Quenched free energy of a disordered hard-core gas on a ladder

No two neighbouring sites of an infinite two-leg ladder may both be occupied. A step adds a rung, with weight u for a particle on the first leg, v for one on the second, or w if it is empty. Steps are independently of type A with (u, w) = (2, 3) or B with (u, w) = (3, 4), equally likely, and v = 1 throughout. Bound γ = lim ⟨ln Z⟩/N = −βf per step.

Bounds are rounded outwards (lower ones down, upper ones up), as are the least and greatest ratios below. Gaps come from the printed numbers.

The state is the last rung, 00, 10 or 01. From the old state (row) to the new (column), the transfer matrices are A = [3 2 1; 3 0 1; 3 2 0] and B = [4 3 1; 4 0 1; 4 3 0].

By Jensen, averaging Z itself bounds γ from above: (1/2)A + (1/2)B = [7 5 2; 7 0 2; 7 5 0]/2 has the characteristic polynomial 4λ³ − 14λ² − 59λ − 35 and top eigenvalue 6.1362, so γ ≤ 1.8143. Multiplying each type's matrix by some c > 0 only adds ⟨ln c⟩ to γ, but can improve this annealed bound (Morita). Annealing shifts the types' frequencies to 0.432 and 0.568, and c = (4, 3) counters that. It gives [24 17 7; 24 0 7; 24 17 0]/2, with eigenvalue 21.0567, and subtracting (1/2) ln 4 + (1/2) ln 3 leaves γ ≤ 1.8048. Such weights on runs of 2, 3 and 4 steps give 1.8047470, 1.8047470 and 1.8047470. From below, ln Z is convex in the entries' logarithms, so each entry may be replaced by its geometric mean: [3.4641 2.4495 1; 3.4641 0 1; 3.4641 2.4495 0] has eigenvalue 6.0676, and γ ≥ 1.8029.

End the product of matrices with the column e = (4, 3, 4), which doesn't change γ. A step M after the k steps W multiplies Z by a weighted mean of the ratios of WMe's components to We's, whatever came earlier. So the mean logarithms of the least and greatest ratio bound γ.
k = 0: Ae = (22, 16, 18): 9/2 to 11/2; Be = (29, 20, 25): 25/4 to 29/4. So (1/2) ln(9/2) + (1/2) ln(25/4) ≤ γ ≤ (1/2) ln(11/2) + (1/2) ln(29/4), or 1.668 ≤ γ ≤ 1.843.
k = 1: AAe = (116, 84, 98): 21/4 to 49/9; ABe = (152, 112, 127): 76/11 to 127/18; BAe = (154, 106, 136): 53/10 to 136/25; BBe = (201, 141, 176): 201/29 to 141/20. So (1/4) ln(21/4) + (1/4) ln(76/11) + (1/4) ln(53/10) + (1/4) ln(201/29) ≤ γ ≤ (1/4) ln(49/9) + (1/4) ln(127/18) + (1/4) ln(136/25) + (1/4) ln(141/20), or 1.798 ≤ γ ≤ 1.824.
k = 2: AAAe = (614, 446, 516): 258/49 to 223/42; AABe = (807, 583, 680): 340/49 to 807/116; ABAe = (810, 598, 674): 674/127 to 299/56; ABBe = (1061, 779, 885): 779/112 to 6.981; BAAe = (814, 562, 716): 179/34 to 281/53; BABe = (1071, 735, 944): 735/106 to 153/22; BBAe = (1070, 752, 934): 467/88 to 16/3; BBBe = (1403, 980, 1227): 980/141 to 6.981. The unrounded ratios give 1.8015 ≤ γ ≤ 1.8065.
k = 3: AAAAe = (3250, 2358, 2734): 5.286 to 5.299; AAABe = (4267, 3101, 3587): 6.949 to 6.953; AABAe = (4300, 3104, 3626): 5.324 to 5.333; AABBe = (5626, 4068, 4741): 6.971 to 6.978; ABAAe = (4282, 3158, 3566): 5.280 to 5.291; ABABe = (5627, 4157, 4683): 6.946 to 6.952; ABBAe = (5648, 4144, 4714): 5.319 to 5.327; ABBBe = (7396, 5436, 6169): 6.970 to 6.979; BAAAe = (4310, 2972, 3794): 5.288 to 5.299; BAABe = (5657, 3908, 4977): 6.949 to 6.954; BABAe = (5708, 3914, 5034): 5.325 to 5.333; BABBe = (7466, 5129, 6581): 6.971 to 6.979; BBAAe = (5658, 3972, 4942): 993/188 to 5.292; BBABe = (7433, 5228, 6489): 6.946 to 6.953; BBBAe = (7470, 5214, 6536): 5.320 to 5.327; BBBBe = (9779, 6839, 8552): 6.969 to 977/140. The unrounded ratios give 1.8042 ≤ γ ≤ 1.8055.

Gaps are relative to the plain annealed bound's excess over the last row's midpoint, 0.0096.
k | sequences | γ ≥ | γ ≤ | gap | time
3 | 16 | 1.8042 | 1.8055 | 14% | <0.01 s
4 | 32 | 1.80455 | 1.80492 | 3.9% | <0.01 s
5 | 64 | 1.80469 | 1.80481 | 1.3% | <0.01 s
6 | 128 | 1.804730 | 1.804764 | 0.35% | <0.01 s
7 | 256 | 1.804741 | 1.804752 | 0.11% | <0.01 s
8 | 512 | 1.8047454 | 1.8047486 | 0.033% | <0.01 s
10 | 2,048 | 1.80474681 | 1.80474710 | 0.0030% | 0.01 s

The periodic chain AB = [24 12 5; 16 12 3; 20 9 5] grows at 1.8058 per step, above γ. Long pure stretches, with eigenvalues 5.2926 and 6.9720, give 1.8041, below γ.